A lower bound from an effective Hamiltonian: the π electrons of the radical anion of fulvene with its C6–H12 bond stretched to 1.45 Å

C₆H₆⁻, the radical anion of fulvene (SMILES C=C1C=CC=C1, with its heavy atoms numbered from the left), with its C6–H12 bond stretched from 1.08 to 1.45 Å. Bond lengths in Å: C1–C2 1.39; C2–C3, C2–C6 1.43; C3–C4, C5–C6 1.38; C4–C5 1.41. We keep 7 electrons in 6 delocalized ROHF/6-31G* orbitals of the doublet, named by their main parts, and freeze the other 36. Filled in the mean field: 1 = p(C1) + p(C2) + p(C3) + p(C4) + p(C5) + p(C6), 2 = p(C1) + p(C2) − p(C4) − p(C5), 3 = p(C3) + p(C4) − p(C5) − p(C6). Half filled: 4 = p(C1) − p(C3) − p(C6). Empty: 5 = p(C3) − p(C4) + p(C5) − p(C6), 6 = p(C1) − p(C2) + p(C3) + p(C6).
H = Σ h_pq E_pq + ½ Σ (pq|rs) (E_pq E_rs − δ_qr E_ps), where E_pq = a†_p↑ a_q↑ + a†_p↓ a_q↓. It is defined by these rounded integrals, in millihartree, with h_pq = h_qp and (pq|rs) = (qp|rs) = (rs|pq). Any others are small, and are set to zero.
h11 = −1937, h22 = −1727, h33 = −1717, h44 = −1436, h55 = −1420, h66 = −1463, h12 = −23, h13 = 2, h14 = 87, h15 = −1, h16 = 54, h24 = 85, h25 = −2, h26 = 96, h34 = −1, h35 = −29, h36 = 1, h45 = −2, h46 = 65, h56 = 3
(11|11) = 328, (11|22) = 301, (11|33) = 320, (11|44) = 252, (11|55) = 326, (11|66) = 337, (22|22) = 315, (22|33) = 271, (22|44) = 282, (22|55) = 304, (22|66) = 315, (33|33) = 344, (33|44) = 225, (33|55) = 338, (33|66) = 319, (44|44) = 370, (44|55) = 215, (44|66) = 293, (55|55) = 411, (55|66) = 292, (66|66) = 412
(12|12) = 82, (13|13) = 83, (14|14) = 31, (15|15) = 42, (16|16) = 46, (23|23) = 19, (24|24) = 73, (25|25) = 53, (26|26) = 52, (34|34) = 19, (35|35) = 70, (36|36) = 56, (45|45) = 26, (46|46) = 47, (56|56) = 49
(11|14) = −26, (11|16) = −11, (11|24) = −39, (11|26) = −23, (11|35) = 6, (11|46) = −18, (22|12) = 5, (22|14) = 3, (22|16) = −35, (22|24) = −12, (22|26) = −21, (22|35) = −20, (22|46) = 11, (33|12) = −22, (33|14) = −33, (33|16) = 22, (33|24) = −47, (33|26) = −3, (33|35) = 17, (33|46) = −44, (44|12) = 56, (44|14) = 18, (44|16) = −5, (44|24) = 74, (44|26) = −9, (44|35) = 21, (44|46) = 58, (55|12) = −73, (55|13) = −3, (55|14) = −4, (55|16) = −3, (55|24) = −72, (55|25) = −3, (55|26) = 24, (55|35) = −47, (55|36) = −4, (55|45) = 3, (55|46) = −51, (66|12) = 57, (66|14) = −43, (66|16) = −21, (66|24) = −16, (66|25) = 4, (66|26) = −66, (66|35) = 48, (66|36) = 3, (66|46) = 7
(12|14) = −18, (12|16) = −11, (12|24) = 43, (12|26) = −49, (12|35) = 52, (12|46) = 40, (12|56) = −3, (13|15) = 4, (13|23) = −18, (13|25) = 46, (13|34) = −26, (13|36) = 54, (13|45) = −43, (13|56) = 60, (14|16) = −6, (14|24) = 20, (14|26) = 23, (14|35) = −32, (14|46) = 14, (15|23) = 23, (15|25) = −30, (15|34) = −22, (15|36) = 29, (15|45) = 5, (15|56) = 3, (16|24) = 10, (16|26) = 26, (16|35) = 27, (16|46) = −21, (23|25) = −27, (23|34) = −6, (23|45) = 13, (23|56) = −14, (24|35) = 21, (24|46) = 44, (25|36) = 10, (25|45) = −32, (25|56) = 36, (26|35) = −26, (26|46) = −17, (26|56) = 3, (34|36) = −31, (34|45) = 11, (34|56) = −19, (35|56) = −4, (36|45) = −24, (36|56) = 42, (45|56) = −34

The aim is a lower bound on the lowest doublet level from a small matrix. The search is for the few configurations that have to be treated exactly. The exact low levels and their states were computed first, by diagonalization. No proof relies on them, but they were used to pose the problem, and help to choose where to start, which bounds to try or keep and when to stop. A ket such as |22udu0⟩ is the normalized, spin-adapted configuration with those occupations n1, n2, …, where u and d are single electrons that raise and lower the running spin by ½ (Condon–Shortley phases, creators in orbital order). Numbers are shown rounded, so 0.00 need not be exactly zero, and bounds are rounded outwards. Any number whose inputs aren't all shown comes from unrounded values, and a list of the lowest or largest may stop within a tie.

Setting up
E₁ ≤ E₂ ≤ … are the levels of H on the 210 doublet configurations of 7 electrons.
Measure energies from ⟨222u00|H|222u00⟩ = −6616. The mean field of |222u00⟩, F_pq = h_pq + Σ_r n_r [(pq|rr) − ½(pr|rq)], has F11 = −295.5, F22 = −123.5, F33 = −77.5, F44 = 144, F55 = 553, F66 = 594.5, F24 = −38 and F46 = 29, with the rest at most 7 in size.
The lowest diagonal energies:
  |222u00⟩ at 0
  ⟨22u200|H|22u200⟩ = F44 − F33 + ½(44|44) − (33|44) + ½(34|34) = 144 + 77.5 + ½·370 − 225 + ½·19 = 191
  ⟨2u2200|H|2u2200⟩ = F44 − F22 + ½(44|44) − (22|44) + ½(24|24) = 144 + 123.5 + ½·370 − 282 + ½·73 = 207
  |22udu0⟩ at 356, |22200u⟩ at 366

Round 1
Gershgorin's theorem, with positive weights w, comes from a square (w_g c_f ± w_f c_g)² in the amplitudes of each two coupled configurations. Outside a chosen model space, it puts H above the diagonal matrix G_f = H_ff − R_f/w_f, with R_f = Σ |H_fg| w_g over the others outside. If the model space has m configurations, then by min-max level m + 1 is at least the lowest row G_f.
Take |222u00⟩ as the model space. To reach a target t, start at w = 1 and keep raising each weight to the first whole number above R_f/(H_ff − t).
Take the target t = −590, the best for the fold below of ten that were tried, each raised by bisection as far as limited weights allow. 50 rows fall short, the worst needing 1191/781 = 1.5 for |22u200⟩, 1227/797 = 1.5 for |2u2200⟩ and 1551/1098.5 = 1.4 for |2u2du0⟩. The weights settle at 8 for |2u2200⟩; 7 for |22u200⟩, |u22200⟩ and |2u2du0⟩; 2 to 6 for 205 more. For example:
  |2u2200⟩: 207 − (58·6 to |2u2u0d⟩ + 48·7 to |u22200⟩ + 5380 to 45 others)/8 = −551
Let i and j run over a model space, and on the span of the other configurations let H be at least a diagonal matrix with entries b_f > e. Completing the square in their amplitudes folds them into the effective Hamiltonian M_ij = H_ij − Σ_f H_if H_fj/(b_f − e) (Löwdin's partitioning). As H − e has no more negative eigenvalues than M − e, and M falls as e rises, level k is at least the lesser of e and M's k-th eigenvalue.
Fold into |222u00⟩, with b_f = G_f and e = −596. This e is a round value near the best one, which was found numerically. The largest terms:
  |220u20⟩: coupling 70; H_ff = 804, b_f − e = 107
  |2u2d0u⟩: coupling 45; H_ff = 538.5, b_f − e = 38
  |202u02⟩: coupling 52; H_ff = 1007, b_f − e = 15
  |u2dudu⟩: coupling 28; H_ff = 1017, b_f − e = 19
Then:
  M11 = 0 − 52²/15 − 45²/38 − 70²/107 − … = −598.73
So E₁ ≥ −598.8.
A configuration with the coupling v to M's eigenvector costs the bound v²/(b_f − e), against a second-order estimate of v²/(H_ff − e). Moving it into the model space should save about the difference, but moving in a low configuration may instead raise every b_f.
Candidates:
  |2u2200⟩: H_ff = 207, v = 1, cost 0.022, estimate 0.001
  |2u2d0u⟩: H_ff = 538.5, v = 44.5, cost 52, estimate 1.75
  |202u02⟩: H_ff = 1007, v = 52, cost 175, estimate 1.7
  |u22200⟩: H_ff = 388, v = −2, cost 0.039, estimate 0.004
Moving in each one, with a new scan of the targets for each:
  |2u2200⟩, with t = −590: E₁ ≥ −591
  |2u2d0u⟩, with t = 0.2 H_ff − 630: E₁ ≥ −592
  |202u02⟩, with t = −590: E₁ ≥ −586
  |u22200⟩, with t = −590: E₁ ≥ −587

Round 2
Take |222u00⟩ and |202u02⟩ as the model space.
Take the target t = −590. 49 rows fall short, the worst needing 1191/781 = 1.5 for |22u200⟩, 1210/797 = 1.5 for |2u2200⟩ and 1549/1098.5 = 1.4 for |2u2du0⟩. The weights settle at 8 for |2u2200⟩; 7 for |22u200⟩, |u22200⟩ and |2u2du0⟩; 2 to 6 for 204 more. For example:
  |2u2200⟩: 207 − (57.6·6 to |2u2u0d⟩ + 48·7 to |u22200⟩ + 5312 to 44 others)/8 = −542
Fold into |222u00⟩ and |202u02⟩, with b_f = G_f and e = −586. The largest terms:
  |2u2u0d⟩: couplings −31, 78; H_ff = 491.5, b_f − e = 70
  |2u2d0u⟩: couplings 45, −17; H_ff = 538.5, b_f − e = 39
  |2ud2u0⟩: couplings 15, 0; H_ff = 533.5, b_f − e = 3.7
  |u2dudu⟩: couplings 28, 0; H_ff = 1017, b_f − e = 8.5
  |ud2u02⟩: couplings −37, 120; H_ff = 1197, b_f − e = 260
Then:
  M11 = 0 − 28²/8.5 − 15²/3.7 − 26²/12 − … = −510.3
  M22 = 1007 − 78²/70 − 120²/260 − 70²/101 − … = 515.9
  M12 = 52 + 31·78/70 − 53·49/120 + 45·17/39 + … = 73.6
M's lower triangle:
  |222u00⟩: −510.29
  |202u02⟩: 73.6, 515.89
Its eigenvalues are −515.5 and 521.1. So E₁ ≥ −586.
The eigenvector for E₁ is (1.00, −0.07). Candidates:
  |22u200⟩: H_ff = 191, v = 1.0, cost 0.092, estimate 0.001
  |2u2200⟩: H_ff = 207, v = −0.21, cost 0.001, estimate 0.000
  |2uu2d0⟩: H_ff = 618.5, v = −25.7, cost 53, estimate 0.55
  |2ud2u0⟩: H_ff = 533.5, v = 15, cost 60, estimate 0.20
  |u2dudu⟩: H_ff = 1017, v = 28, cost 92, estimate 0.49
Moving in each pair, with a new scan of the targets for each:
  |22u200⟩ and |2u2200⟩, with t = 0.2 H_ff − 610: E₁ ≥ −560
  |22u200⟩ and |2uu2d0⟩, with t = −560: E₁ ≥ −564
  |22u200⟩ and |2ud2u0⟩, with t = −560: E₁ ≥ −560
  |22u200⟩ and |u2dudu⟩, with t = 0.2 H_ff − 610: E₁ ≥ −569
  |2u2200⟩ and |2uu2d0⟩, with t = 0.2 H_ff − 620: E₁ ≥ −582
  |2u2200⟩ and |2ud2u0⟩, with t = 0.2 H_ff − 620: E₁ ≥ −582
  |2u2200⟩ and |u2dudu⟩, with t = 0.2 H_ff − 620: E₁ ≥ −582
  |2uu2d0⟩ and |2ud2u0⟩, with t = 0.2 H_ff − 620: E₁ ≥ −582
  |2uu2d0⟩ and |u2dudu⟩, with t = 0.2 H_ff − 620: E₁ ≥ −582
  |2ud2u0⟩ and |u2dudu⟩, with t = 0.2 H_ff − 620: E₁ ≥ −582

Round 3
Take |222u00⟩, |202u02⟩, |22u200⟩ and |2u2200⟩ as the model space.
Take the target t = 0.2 H_ff − 610. 87 rows fall short, the worst needing 1538/1017 = 1.5 for |2u2du0⟩, 1496/1082 = 1.4 for |u22du0⟩ and 1836/1331 = 1.4 for |2uud20⟩. The weights settle at 36 for |2u2du0⟩; 34 for |u22200⟩ and |22uud0⟩; 33 for |22udu0⟩, |2ud2u0⟩ and |2ududu⟩; 7 to 32 for 200 more. For example:
  |2u2du0⟩: 508.5 − (185·32 to |2220u0⟩ + 86·30 to |u22du0⟩ + 27651 to 64 others)/36 = −496
Fold into |222u00⟩, |202u02⟩, |22u200⟩ and |2u2200⟩, with b_f = 0.2 H_ff − 610 and e = −560. The largest terms:
  |22200u⟩: couplings 0, 0, 0, −44; H_ff = 366, b_f − e = 23
  |22uu0d⟩: couplings −1.2, 0, 87, 0; H_ff = 474.5, b_f − e = 45
  |22ud0u⟩: couplings −0.71, 0, −94, 0; H_ff = 409.5, b_f − e = 32
  |2u2u0d⟩: couplings −31, 78, 0, 58; H_ff = 491.5, b_f − e = 48
  |u22200⟩: couplings −2, 0, −2, −48; H_ff = 388, b_f − e = 28
  |ud2u02⟩: couplings −37, 120, 0, −15; H_ff = 1197, b_f − e = 189
Then:
  M11 = 0 − 70²/111 − 45²/58 − 56²/137 − … = −311.1
  M22 = 1007 − 78²/48 − 120²/189 − 78²/129 − … = 446.1
  M33 = 191 − 94²/32 − 87²/45 − 46²/68 − … = −546.4
  M44 = 207 − 48²/28 − 44²/23 − 58²/48 − … = −372.6
  M24 = 17 − 78·58/48 + 78·47/129 − 60·37/81 + … = −96.6
M's lower triangle:
  |222u00⟩: −311.1
  |202u02⟩: 92.6, 446.1
  |22u200⟩: 0.2, −1.4, −546.4
  |2u2200⟩: 50.08, −96.6, −4.2, −372.65
Its eigenvalues are −546.5, −420.1, −284.4 and 466.9. So E₁ ≥ −560.

A trial state for E₁
Let ψ be the normalized lowest state in a trial space of selected configurations, with the mean μ (an upper bound), the residual r = (H − μ)ψ and the variance σ² = |r|². Select |222u00⟩, |202u02⟩, |22u200⟩ and |2u2200⟩. Then μ = −2.68 and σ² = 35900. Here ψ = 1.00|222u00⟩ − 0.05|202u02⟩ − 0.01|22u200⟩ + ….

Result
So E₁ lies in [−560, −2.6], a window of 557.4. Diagonalization gives E₁ = −48.4 and E₂ = 82 (computed).

A second case: the π electrons of the radical anion of fulvene with its C6–H12 bond stretched to 1.25 Å

C₆H₆⁻, the radical anion of fulvene (SMILES C=C1C=CC=C1, with its heavy atoms numbered from the left), with its C6–H12 bond stretched from 1.08 to 1.25 Å. Bond lengths in Å: C1–C2 1.39; C2–C3, C2–C6 1.43; C3–C4, C5–C6 1.38; C4–C5 1.41. We keep 7 electrons in 6 localized ROHF/6-31G* orbitals of the doublet, and freeze the other 36. Filled in the mean field: 1 = π(C1–C2), 2 = π(C3–C4), 3 = π(C5–C6). Half filled: 4 = p(C1). Empty: 5 = p(C3) − p(C4) + p(C5) − p(C6), 6 = π*(C3–C2–C6).
Now H has these integrals:
h11 = −1822, h22 = −1766, h33 = −1768, h44 = −1436, h55 = −1412, h66 = −1455, h12 = −75, h13 = −76, h14 = 122, h16 = 109, h23 = −58, h24 = 10, h25 = −20, h26 = −12, h34 = 11, h35 = 20, h36 = −12, h46 = 62
(11|11) = 392, (11|22) = 248, (11|33) = 249, (11|44) = 326, (11|55) = 240, (11|66) = 378, (22|22) = 420, (22|33) = 268, (22|44) = 219, (22|55) = 363, (22|66) = 295, (33|33) = 420, (33|44) = 219, (33|55) = 363, (33|66) = 296, (44|44) = 365, (44|55) = 217, (44|66) = 294, (55|55) = 411, (55|66) = 292, (66|66) = 412
(12|12) = 19, (13|13) = 19, (14|14) = 78, (15|15) = 19, (16|16) = 75, (23|23) = 22, (24|24) = 24, (25|25) = 72, (26|26) = 39, (34|34) = 24, (35|35) = 72, (36|36) = 40, (45|45) = 27, (46|46) = 47, (56|56) = 49
(11|12) = 10, (11|13) = 11, (11|16) = −76, (11|23) = −18, (11|24) = −24, (11|25) = 29, (11|26) = 11, (11|34) = −24, (11|35) = −29, (11|36) = 10, (11|46) = 41, (22|12) = 23, (22|13) = −15, (22|14) = −56, (22|15) = 33, (22|16) = 12, (22|23) = 11, (22|24) = 6, (22|25) = −44, (22|26) = 27, (22|34) = 29, (22|35) = −16, (22|36) = −30, (22|45) = −43, (22|46) = −44, (22|56) = 55, (33|12) = −15, (33|13) = 23, (33|14) = −56, (33|15) = −34, (33|16) = 12, (33|23) = 12, (33|24) = 30, (33|25) = 17, (33|26) = −30, (33|34) = 5, (33|35) = 43, (33|36) = 28, (33|45) = 43, (33|46) = −44, (33|56) = −55, (44|14) = 67, (44|16) = −10, (44|23) = −7, (44|24) = −23, (44|25) = 15, (44|34) = −23, (44|35) = −15, (44|46) = 57, (55|14) = −59, (55|16) = 17, (55|23) = 25, (55|24) = 30, (55|25) = −33, (55|26) = −13, (55|34) = 30, (55|35) = 34, (55|36) = −12, (55|46) = −51, (66|12) = 16, (66|13) = 17, (66|14) = −40, (66|16) = −65, (66|23) = −22, (66|24) = −17, (66|25) = 33, (66|26) = 18, (66|34) = −17, (66|35) = −34, (66|36) = 17, (66|46) = 8
(12|13) = −7, (12|14) = −11, (12|15) = 13, (12|23) = −9, (12|24) = −16, (12|25) = 17, (12|26) = 24, (12|34) = 5, (12|35) = −6, (12|36) = −10, (12|45) = −12, (12|46) = −4, (12|56) = 19, (13|14) = −10, (13|15) = −13, (13|23) = −9, (13|24) = 5, (13|25) = 6, (13|26) = −10, (13|34) = −17, (13|35) = −17, (13|36) = 25, (13|45) = 12, (13|46) = −4, (13|56) = −19, (14|16) = 16, (14|24) = −12, (14|26) = −5, (14|34) = −11, (14|36) = −5, (14|46) = 43, (15|24) = −10, (15|25) = −8, (15|26) = 18, (15|34) = 9, (15|35) = −8, (15|36) = −18, (15|45) = −22, (15|56) = 29, (16|24) = 4, (16|34) = 4, (16|46) = −26, (23|24) = 15, (23|25) = −25, (23|26) = −15, (23|34) = 15, (23|35) = 26, (23|36) = −15, (24|25) = −28, (24|26) = −25, (24|34) = 5, (24|35) = 10, (24|36) = 6, (24|45) = 8, (24|46) = −12, (24|56) = −14, (25|26) = 27, (25|34) = −10, (25|36) = 10, (25|45) = 17, (25|56) = −15, (26|34) = 6, (26|35) = −10, (26|36) = −16, (26|45) = −17, (26|46) = −4, (26|56) = 30, (34|35) = 28, (34|36) = −25, (34|45) = −8, (34|46) = −12, (34|56) = 14, (35|36) = −27, (35|45) = 17, (35|56) = −14, (36|45) = 17, (36|46) = −4, (36|56) = −30, (45|56) = −35

The aim is a lower bound on the lowest doublet level from a small matrix. The search is for the few configurations that have to be treated exactly. Again the exact levels and states were used to pose the problem, and help to choose where to start, which bounds to try or keep and when to stop.

Setting up
E₁ ≤ E₂ ≤ … are the levels of H on the 210 doublet configurations of 7 electrons.
Measure energies from ⟨222u00|H|222u00⟩ = −6574. The mean field of |222u00⟩ has F11 = −187, F22 = −148, F33 = −148, F44 = 148.5, F55 = 560.5, F66 = 599.5, F12 = −57, F13 = −57.5, F14 = −35.5, F23 = −73.5, F24 = 12.5, F34 = 9.5 and F46 = 30.5, with the rest at most 3 in size.
The lowest diagonal energies:
  |222u00⟩ at 0
  ⟨u22200|H|u22200⟩ = F44 − F11 + ½(44|44) − (11|44) + ½(14|14) = 148.5 + 187 + ½·365 − 326 + ½·78 = 231 (π(C1–C2) → p(C1))
  ⟨22u200|H|22u200⟩ = F44 − F33 + ½(44|44) − (33|44) + ½(34|34) = 148.5 + 148 + ½·365 − 219 + ½·24 = 272 (π(C5–C6) → p(C1))
  ⟨2u2200|H|2u2200⟩ = F44 − F22 + ½(44|44) − (22|44) + ½(24|24) = 148.5 + 148 + ½·365 − 219 + ½·24 = 272 (π(C3–C4) → p(C1))

Round 1
Take |222u00⟩ as the model space.
Take the target t = 0.2 H_ff − 890, the best for the fold below of ten that were tried, each raised by bisection as far as limited weights allow. 83 rows fall short, the worst needing 1596/1108 = 1.4 for |22u200⟩, 1603/1108 = 1.4 for |2u2200⟩ and 1944/1397 = 1.4 for |u22du0⟩. The weights settle at 39 for |22u200⟩ and |2u2200⟩; 36 for |u22du0⟩; 35 for |2u2d0u⟩, |2u2u0d⟩ and |22uu0d⟩; 9 to 34 for 203 more. For example:
  |22u200⟩: 272 − (96·35 to |22uu0d⟩ + 83·39 to |2u2200⟩ + 36243 to 63 others)/39 = −826
Fold into |222u00⟩, with b_f = 0.2 H_ff − 890 and e = −847. This e is a round value near the best one, which was found numerically. The largest terms:
  |220u20⟩: coupling 72; H_ff = 940, b_f − e = 145
  |202u20⟩: coupling 72; H_ff = 940, b_f − e = 145
  |u22d0u⟩: coupling 45; H_ff = 563, b_f − e = 70
  |022u02⟩: coupling 75; H_ff = 1015, b_f − e = 160
Then:
  M11 = 0 − 72²/145 − 72²/145 − 75²/160 − … = −287.3
So E₁ ≥ −847.
Candidates:
  |22u200⟩: H_ff = 272, v = 2, cost 0.35, estimate 0.004
  |220u20⟩: H_ff = 940, v = 72, cost 36, estimate 2.9
  |2u2200⟩: H_ff = 272, v = −1, cost 0.088, estimate 0.001
  |202u20⟩: H_ff = 940, v = 72, cost 36, estimate 2.9
Moving in each one, with a new scan of the targets for each:
  |22u200⟩, with t = −830: E₁ ≥ −830
  |220u20⟩, with t = 0.2 H_ff − 890: E₁ ≥ −844
  |2u2200⟩, with t = −830: E₁ ≥ −834
  |202u20⟩, with t = 0.2 H_ff − 890: E₁ ≥ −844

Round 2
Take |222u00⟩ and |22u200⟩ as the model space.
Take the target t = −830. 48 rows fall short, the worst needing 1520/1102 = 1.4 for |2u2200⟩, 1796/1354 = 1.3 for |u22ud0⟩ and 1929/1464 = 1.3 for |u22du0⟩. The weights settle at 8 for |2u2200⟩ and |u22du0⟩; 2 to 7 for 206 more. For example:
  |2u2200⟩: 272 − (96·7 to |2u2u0d⟩ + 90.5·7 to |2u2d0u⟩ + 7064 to 63 others)/8 = −774
Fold into |222u00⟩ and |22u200⟩, with b_f = G_f and e = −830. The largest terms:
  |22uu0d⟩: couplings 11, 96; H_ff = 546.5, b_f − e = 125
  |2u2200⟩: couplings −1, 83; H_ff = 272, b_f − e = 56
  |u22u0d⟩: couplings −27, 9.8; H_ff = 529, b_f − e = 6.2
  |u22d0u⟩: couplings 45, 0; H_ff = 563, b_f − e = 22
  |u2uudd⟩: couplings 25, 0; H_ff = 976, b_f − e = 4.7
Then:
  M11 = 0 − 25²/4.7 − 27²/6.2 − 45²/22 − … = −614.9
  M22 = 272 − 83²/56 − 96²/125 − 91²/142 − … = −291.4
  M12 = 2 + 27·9.8/6.2 + 8.5·7.1/5.5 + 25·25/69 + … = 41.5
M's lower triangle:
  |222u00⟩: −614.9
  |22u200⟩: 41.5, −291.4
Its eigenvalues are −620.1 and −286.2. So E₁ ≥ −830.
The eigenvector for E₁ is (0.99, −0.13). Candidates:
  |2u2200⟩: H_ff = 272, v = −11.4, cost 2.3, estimate 0.12
  |2u2du0⟩: H_ff = 417.5, v = 9.3, cost 16, estimate 0.069
  |u22u0d⟩: H_ff = 529, v = −28, cost 127, estimate 0.58
  |u22d0u⟩: H_ff = 563, v = 45, cost 91, estimate 1.45
  |u2uudd⟩: H_ff = 976, v = 25, cost 136, estimate 0.35
Moving in each pair, with a new scan of the targets for each:
  |2u2200⟩ and |2u2du0⟩, with t = −780: E₁ ≥ −792
  |2u2200⟩ and |u22u0d⟩, with t = −780: E₁ ≥ −790
  |2u2200⟩ and |u22d0u⟩, with t = −780: E₁ ≥ −802
  |2u2200⟩ and |u2uudd⟩, with t = −780: E₁ ≥ −803
  |2u2du0⟩ and |u22u0d⟩, with t = −790: E₁ ≥ −804
  |2u2du0⟩ and |u22d0u⟩, with t = −790: E₁ ≥ −795
  |2u2du0⟩ and |u2uudd⟩, with t = −800: E₁ ≥ −802
  |u22u0d⟩ and |u22d0u⟩, with t = −820: E₁ ≥ −814
  |u22u0d⟩ and |u2uudd⟩, with t = −810: E₁ ≥ −808
  |u22d0u⟩ and |u2uudd⟩, with t = −820: E₁ ≥ −821

Round 3
Take |222u00⟩, |22u200⟩, |2u2200⟩ and |u22u0d⟩ as the model space.
Take the target t = −780. 52 rows fall short, the worst needing 1557/1197.5 = 1.3 for |2u2du0⟩, 1794/1304 = 1.4 for |u22ud0⟩ and 1914/1414 = 1.4 for |u22du0⟩. The weights settle at 8 for |2220u0⟩, |22udu0⟩, |2u2du0⟩, |u22ud0⟩ and |u22du0⟩; 2 to 7 for 201 more. For example:
  |2220u0⟩: 391 − (165.5·8 to |u22du0⟩ + 64·8 to |2u2du0⟩ + 6889 to 59 others)/8 = −700
Fold into |222u00⟩, |22u200⟩, |2u2200⟩ and |u22u0d⟩, with b_f = G_f and e = −790. The largest terms:
  |22uu0d⟩: couplings 11, 96, 7.3, 46; H_ff = 546.5, b_f − e = 54
  |22ud0u⟩: couplings −11, −91, 4.2, 0; H_ff = 507.5, b_f − e = 50
  |2u2u0d⟩: couplings 9.8, 7.3, 96, 47; H_ff = 546, b_f − e = 47
  |2u2d0u⟩: couplings −11, 4.2, −91, 0; H_ff = 508, b_f − e = 35
  |2ud20u⟩: couplings 8.5, −35, −34, 0; H_ff = 821.5, b_f − e = 23
  |u22200⟩: couplings 2, 52, 51, 42; H_ff = 231, b_f − e = 31
Then:
  M11 = 0 − 72²/162 − 72²/182 − 25²/23 − … = −288.9
  M22 = 272 − 96²/54 − 91²/50 − 52²/31 − … = −585.7
  M33 = 272 − 91²/35 − 96²/47 − 51²/31 − … = −696.8
  M44 = 529 − 42²/31 − 47²/47 − 46²/54 − … = 144.1
  M34 = 9.8 − 96·47/47 − 51·42/31 − 32·17.5/33 + … = −194.4
M's lower triangle:
  |222u00⟩: −288.9
  |22u200⟩: −19.7, −585.7
  |2u2200⟩: −42.7, −31.9, −696.8
  |u22u0d⟩: −70.0, −184.4, −194.4, 144.1
Its eigenvalues are −780.3, −590.7, −286.2 and 230.0. So E₁ ≥ −790.

A trial state for E₁
Select |222u00⟩, |22u200⟩, |2u2200⟩ and |u22u0d⟩. Then μ = −1.398 and σ² = 37400. Here ψ = 1.00|222u00⟩ + 0.05|u22u0d⟩ − 0.01|22u200⟩ + ….

Result
So E₁ lies in [−790, −1.3], a window of 788.7. Diagonalization gives E₁ = −47.7 and E₂ = 81 (computed).